A four-state model of the quadrupole moment Θ_xx of cis-FNNF, bounded by hand

FNNF is a chain F–N–N–F with dihedral angle τ (0° is cis), with its middle bond along z, lying in the yz plane when planar. It has F–N = 1.38 Å, N–N = 1.22 Å, ∠FNN = 115° and τ = 0°. Take the Coulomb Hamiltonian Ĥ of 24 electrons (8 more are frozen) in 14 orbitals: 3a₁² 3b₂² 4a₁² 4b₂² 5a₁² 6a₁² 1b₁² 1a₂² 5b₂² 7a₁² 6b₂² 2b₁² of Hartree–Fock (RHF) in cc-pVDZ, and the lowest 2 of the 4 virtual combinations closest to the STO-3G space. A is the quadrupole moment Θ_xx, ½Σq(3x² − r²) over all charges q, about the centre of nuclear charge (in ea₀²).

Keep only the RHF determinant Φ and the normalized parts 2b₁² → 2a₂² of ĤΦ, 5a₁ → 8a₁ of AΦ and 1b₁ 2b₁ → 2a₂² of ĤΦ. In that order, rounding defines a finite model. With rows separated by semicolons, the energy above Φ's, in 0.01 Eh, is
H = [0, 14, 0, 10; 14, 74, 0, −16; 0, 0, 78, 0; 10, −16, 0, 115],
and A = 1.85 + 0.1B, with
B = [0, 0, 9, 0; 0, 0, 0, 15; 9, 0, −6, 0; 0, 15, 0, −4].
Enclose ⟨B⟩ in the lowest eigenvector ψ of H, whose eigenvalue is E₀. Bounds are rounded outwards.

The bounds on s² and 2sΔ, and the second proof's energy U, are rounded up before they are used. Widths and the percentage come from the printed numbers.

Without its first row and column, H has Gershgorin discs that start at 74 − 16 = 58, 78 and 115 − 16 = 99. By interlacing, its second eigenvalue is at least β = 58. The discs of B give −19 ≤ B ≤ 15. A trial vector with mean energy U and variance σ² is within an angle of ψ whose sine s obeys s² ≤ σ²/(σ² + (β − U)²). If B has mean b and variance Δ² in it, splitting ψ along and across it gives b − 2sΔ − s²(b + 19) ≤ ⟨B⟩ ≤ b + 2sΔ + s²(15 − b).

Φ itself has U = b = 0, σ² = 14² + 10² = 296 and Δ² = 9² = 81. So s² ≤ 296/(296 + 58²) ≈ 0.0809, 2sΔ ≤ 5.12, and ⟨B⟩ lies in [−7, 7].

First-order perturbation theory gives (1, −14/74, 0/78, −10/115), and 20 times that rounds to v = (20, −4, 0, −2). Then v·v = 420, Hv = (−76, 16, 0, 34) and Bv = (0, −30, 180, −52), so U = −1652/420 ≈ −3.93333, σ² = 7188/420 − U² ≈ 1.6432, b = 224/420 ≈ 0.533 and Δ² = 36004/420 − b² ≈ 85.44. So s² ≤ 1.6432/(1.6432 + 61.933²) ≈ 0.000429, 2sΔ ≤ 0.383, and ⟨B⟩ lies in [0.14, 0.93].

Correcting each entry but the first by its residual over H_ii − U gives (20, −4 − 0.3/77.9, 0/81.9, −2 − 26.1/118.9), and 5 times that rounds to v = (100, −20, 0, −11). Then v·v = 10521, Hv = (−390, 96, 0, 55) and Bv = (0, −165, 900, −256), so U = −41525/10521 ≈ −3.9468682, σ² = 164341/10521 − U² ≈ 0.042515, b = 6116/10521 ≈ 0.581 and Δ² = 902761/10521 − b² ≈ 85.47. So s² ≤ 0.042515/(0.042515 + 61.947²) ≈ 1.11×10⁻⁵, 2sΔ ≤ 0.0617, and ⟨B⟩ lies in [0.51, 0.65].

A second proof needs no gap. If H + λB − L is positive, its mean in ψ gives λ⟨B⟩ ≥ L − E₀ ≥ L − U, with U = −3.94686 from the last v. Each L is just under the lowest eigenvalue of H + λB, found numerically, at the best of 12 round λ of each sign. For λ = 0.02 and L = −3.93594 that matrix is [3.93594, 14, 0.18, 10; 14, 77.93594, 0, −15.7; 0.18, 0, 81.81594, 0; 10, −15.7, 0, 118.85594]. Eliminating from the last row up, exactly but shown rounded, leaves [3.094585, 15.320927, 0.18; 15.320927, 75.862085, 0; 0.18, 0, 81.81594], then [3.094189, 15.320927; 15.320927, 75.862085], and finally 3.094189 − 15.320927²/75.862085 ≈ 1×10⁻⁵. All pivots are positive, so ⟨B⟩ ≥ (−3.93594 + 3.94686)/0.02 = 0.546.

For λ = −0.02 and L = −3.95972 that matrix is [3.95972, 14, −0.18, 10; 14, 77.95972, 0, −16.3; −0.18, 0, 82.07972, 0; 10, −16.3, 0, 119.03972]. Eliminating from the last row up, exactly but shown rounded, leaves [3.119664, 15.369291, −0.18; 15.369291, 75.727776, 0; −0.18, 0, 82.07972], then [3.11927, 15.369291; 15.369291, 75.727776], and finally 3.11927 − 15.369291²/75.727776 ≈ 3×10⁻⁶. All pivots are positive, so ⟨B⟩ ≤ (−3.95972 + 3.94686)/(−0.02) = 0.643.

The second proof's interval is 1.4 times narrower than the first proof's best. Together they put ⟨B⟩ in [0.546, 0.643], and this model's ⟨A⟩ in [1.9046, 1.9143] ea₀². Diagonalization (uncertified) gives E₀ = −3.94741, a second eigenvalue of 72.2 against β = 58, and ⟨B⟩ = 0.595, of whose size the width is 16%. With all ¹A₁ states of these orbitals, ⟨A⟩ would be 1.82; the bounds cover neither the truncation nor the rounding.